Replacing the long-range repulsion in a seven-dot piece of the triangular lattice by a short-range lower bound

The dots, with one orbital each, lie on a triangular grid:

 1   2   3
   4   5   6   7

The 10 nearest-neighbour bonds are 1–2–3, 4–5–6–7, 1–4, 2–4, 2–5, 3–5 and 3–6. The Hamiltonian is H = −t Σ hᵢⱼ + U Σ nᵢ↑nᵢ↓ + Σ Vᵢⱼnᵢnⱼ, where hᵢⱼ = Σσ (c†ᵢσ cⱼσ + h.c.) hops along a bond. Here t = 1 and U = 20, so energies are in units of t. The last sum has each pair of dots once. At r spacings apart, Vᵢⱼ is 4/r rounded to 0.01.

E₀ is the lowest energy of this finite extended Hubbard model with seven electrons. How much of the repulsion can a short-range model keep, while staying below it as an operator?

Bounds are rounded outwards (lower ones down, upper ones up), and the uniform repulsion W is rounded down. Errors come from the printed numbers.

Up to one-body terms the repulsion is ½Σᵢⱼ Vᵢⱼnᵢnⱼ, with Vᵢᵢ = U. Its rows are:
dot 1: 20.00, 4.00, 2.00, 4.00, 2.31, 1.51, 1.11
dot 2: 4.00, 20.00, 4.00, 4.00, 4.00, 2.31, 1.51
dot 3: 2.00, 4.00, 20.00, 2.31, 4.00, 4.00, 2.31
dot 4: 4.00, 4.00, 2.31, 20.00, 4.00, 2.00, 1.33
dot 5: 2.31, 4.00, 4.00, 4.00, 20.00, 4.00, 2.00
dot 6: 1.51, 2.31, 4.00, 2.00, 4.00, 20.00, 4.00
dot 7: 1.11, 1.51, 2.31, 1.33, 2.00, 4.00, 20.00

Put xᵢ = nᵢ − ρᵢ, with ρ = (1.02, 0.99, 1, 1, 0.99, 0.99, 1.01) rounded from the density of H's numerical ground state and adjusted so that Σxᵢ = 0; all eigenvalues below are on such neutral vectors. If V − W is positive semidefinite on them, dropping ½x·(V − W)x can only lower the energy. This is Onsager's argument, and it leaves the repulsion W and a one-body potential. The simpler model's ground state, tried in the full H, also gives an upper bound. A uniform on-site W can be as large as V's least eigenvalue, 14.650, whose charge pattern is (0.29, −0.44, 0.22, −0.26, 0.53, −0.54, 0.21). With W = 14.64, the dropped term's mean in H's numerical ground state is spread over V's eigenvectors as follows.

eigenvalue v | ⟨x²⟩ along it | ½(v − 14.64)⟨x²⟩
14.650 | 0.0489 | 0.0002
15.087 | 0.0354 | 0.008
15.721 | 0.0414 | 0.022
16.863 | 0.0206 | 0.023
18.407 | 0.0211 | 0.040
21.929 | 0.0077 | 0.028

A small semidefinite program then chooses, for each of two ranges, a W that is positive semidefinite on neutral vectors and makes that mean nearly least, and V − W ⪰ 0 is checked exactly after rounding. The table has each entry where some W isn't 0.

dot or pair | V | W on-site | W up to one bond
1 | 20.00 | 15.81 | 17.92
2 | 20.00 | 14.35 | 18.16
3 | 20.00 | 15.80 | 16.59
4 | 20.00 | 14.60 | 18.33
5 | 20.00 | 14.48 | 17.06
6 | 20.00 | 13.65 | 16.67
7 | 20.00 | 17.45 | 18.74
1–2 | 4.00 | 0 | 2.38
1–4 | 4.00 | 0 | 2.28
2–3 | 4.00 | 0 | 1.47
2–4 | 4.00 | 0 | 2.29
2–5 | 4.00 | 0 | 1.64
3–5 | 4.00 | 0 | 1.01
3–6 | 4.00 | 0 | 0.69
4–5 | 4.00 | 0 | 1.70
5–6 | 4.00 | 0 | 1.29
6–7 | 4.00 | 0 | 1.84

Each interacting model's energy is certified by Cholesky factorization in every spin sector, in about 0.1 s. The best determinant found gives 59.6746, which is 0.3491 above the last row's upper bound. Errors are measured from that bound, as shares of this correlation energy.

W | largest eigenvalue of V − W | dropped term's mean in H's state | Σ⟨nᵢ↑nᵢ↓⟩ in the simpler model | E₀ ≥ | E₀ ≤ | lower bound's error
none (Hartree) | 21.93 | 1.403 | 2.32 | 43.0629 | 82.6652 | 4658%
uniform on-site | 7.29 | 0.121 | 0.11 | 59.1908 | 59.3408 | 39%
on-site | 6.78 | 0.095 | 0.10 | 59.2222 | 59.3351 | 30%
up to one bond | 1.52 | 0.013 | 0.09 | 59.3118 | 59.3257 | 3.9%
all of V | 0.00 | 0.000 | 0.09 | 59.3254 | 59.3255 | –

Cutting V off in the fluctuations x, while keeping the one-body potential, isn't safe. Taking U alone or U and the bonds' Vᵢⱼ as W leaves least eigenvalues of −5.35 and −4.51 in V − W, and gives energies of about 59.603 and 59.327, both above E₀.